Thermal correlation of the spin-½ XY antiferromagnet on the simple cubic lattice at T = 16

The infinite simple cubic lattice has a site at each integer (x,y,z). Bonds join sites that differ by (1,0,0), (0,1,0) or (0,0,1). Each site has Pauli matrices X, Y, Z, and H is the sum of XᵢXⱼ + YᵢYⱼ over bonds. Bound ⟨X₁X₂⟩, where spin 1 is on the site at (0,0,0) and spin 2 is on the site at (1,0,0), in any equilibrium state at temperature T = 16 that has all of H's symmetries.

Bounds are rounded outwards (lower ones down, upper ones up), unless marked "about". Gaps come from the printed numbers.

In equilibrium no local operator a can lower the free energy, which gives the energy–entropy balance ⟨a†[H,a]⟩/T ≥ ⟨a†a⟩ ln(⟨a†a⟩/⟨aa†⟩). The right side is convex, and so at least its tangent (1 + t)⟨a†a⟩ − c⟨aa†⟩ whenever c ≥ eᵗ.

Number the nearby sites 3 = (−1,0,0), 4 = (0,1,0), 5 = (0,−1,0), 6 = (0,0,1), 7 = (0,0,−1), 8 = (2,0,0), 9 = (1,1,0), 10 = (1,−1,0), 11 = (1,0,1), 12 = (1,0,−1). Then [H, X₁] = −2iZ₁Y₂ − 2iZ₁Y₃ − 2iZ₁Y₄ − 2iZ₁Y₅ − 2iZ₁Y₆ − 2iZ₁Y₇ and [H, Z₁] = −2iY₁X₂ − 2iY₁X₃ + 2iX₁Y₂ + 2iX₁Y₃ − 2iY₁X₄ − 2iY₁X₅ + 2iX₁Y₄ + 2iX₁Y₅ − 2iY₁X₆ − 2iY₁X₇ + 2iX₁Y₆ + 2iX₁Y₇, and so on. Symmetry, with complex conjugation, reduces the averages needed below to m₁ = ⟨X₁X₂⟩, m₂ = ⟨Z₁Z₂⟩, m₃ = ⟨X₂X₃⟩ and m₄ = ⟨X₂X₄⟩. Each inequality is scaled to whole numbers.

For a lower bound:
a = X₁X₂ + Y₁Y₂ − Z₁Z₂ has ⟨a†a⟩ = 3 + 4m₁ − 2m₂, ⟨aa†⟩ = 3 + 4m₁ − 2m₂ and ⟨a†[H,a]⟩ = −80m₁ − 16m₃ − 64m₄, and with t = 0, c = 1 gives −5m₁ − m₃ − 4m₄ ≥ 0.
a = X₂ − X₁ − iY₁Z₂ has ⟨a†a⟩ = 3 − 4m₁ − 2m₂, ⟨aa†⟩ = 3 + 2m₂ and ⟨a†[H,a]⟩ = 4 − 60m₁ − 4m₂ + 4m₃ + 16m₄, and with t = 1/4, c = 9/7 gives 10 + 35m₁ + 135m₂ + 7m₃ + 28m₄ ≥ 0.
a = Z₂ − iX₁Y₂ + iY₁X₂ − Z₁ has ⟨a†a⟩ = 4 − 8m₁ − 4m₂, ⟨aa†⟩ = 4 + 8m₁ − 4m₂ and ⟨a†[H,a]⟩ = 16 − 112m₁ − 16m₂ + 16m₃ + 64m₄, and with t = 1/2, c = 5/3 gives 5 + 55m₁ − 5m₂ + 3m₃ + 12m₄ ≥ 0.
Added with weights 82, 1, 25, these make 135 + 1000m₁ + 10m₂ ≥ 0. As no m exceeds 1 in size, m₁ ≥ −29/200, about −0.145.

For an upper bound:
a = Z₂ has ⟨a†a⟩ = 1, ⟨aa†⟩ = 1 and ⟨a†[H,a]⟩ = −24m₁, and with t = 0, c = 1 gives −m₁ ≥ 0.
So m₁ ≤ 0.

Imposing this for every a on k connected sites, at 12 equally spaced t up to ±0.55, with stationarity and positive density matrices on k + 1 sites, is a semidefinite program. Gaps are relative to the size of a 14-site cluster's uncertified −0.063.
k | shapes of k sites | unknown averages | m₁ ≥ | m₁ ≤ | gap | time
1 | 1 | 2 | −1.000 | 0.001 | 1589% | 0.07 s
2 | 1 | 6 | −0.129 | −0.037 | 146% | 0.1 s
3 | 2 | 69 | −0.104 | −0.043 | 97% | 1 s

At k = 3, the range is [−0.648, 0.648] without the balance inequalities, [−0.246, −0.043] with only the negative t, [−0.104, −0.040] with only the positive t, and [−0.105, −0.043] with four t up to ±0.45. Leaving out stationarity changes neither end by as much as 0.001. At other temperatures, with the t spaced to suit, it is [−0.018, −0.014] at T = 64, [−0.039, −0.026] at T = 32, [−0.341, −0.063] at T = 8 and [−0.647, −0.079] at T = 4.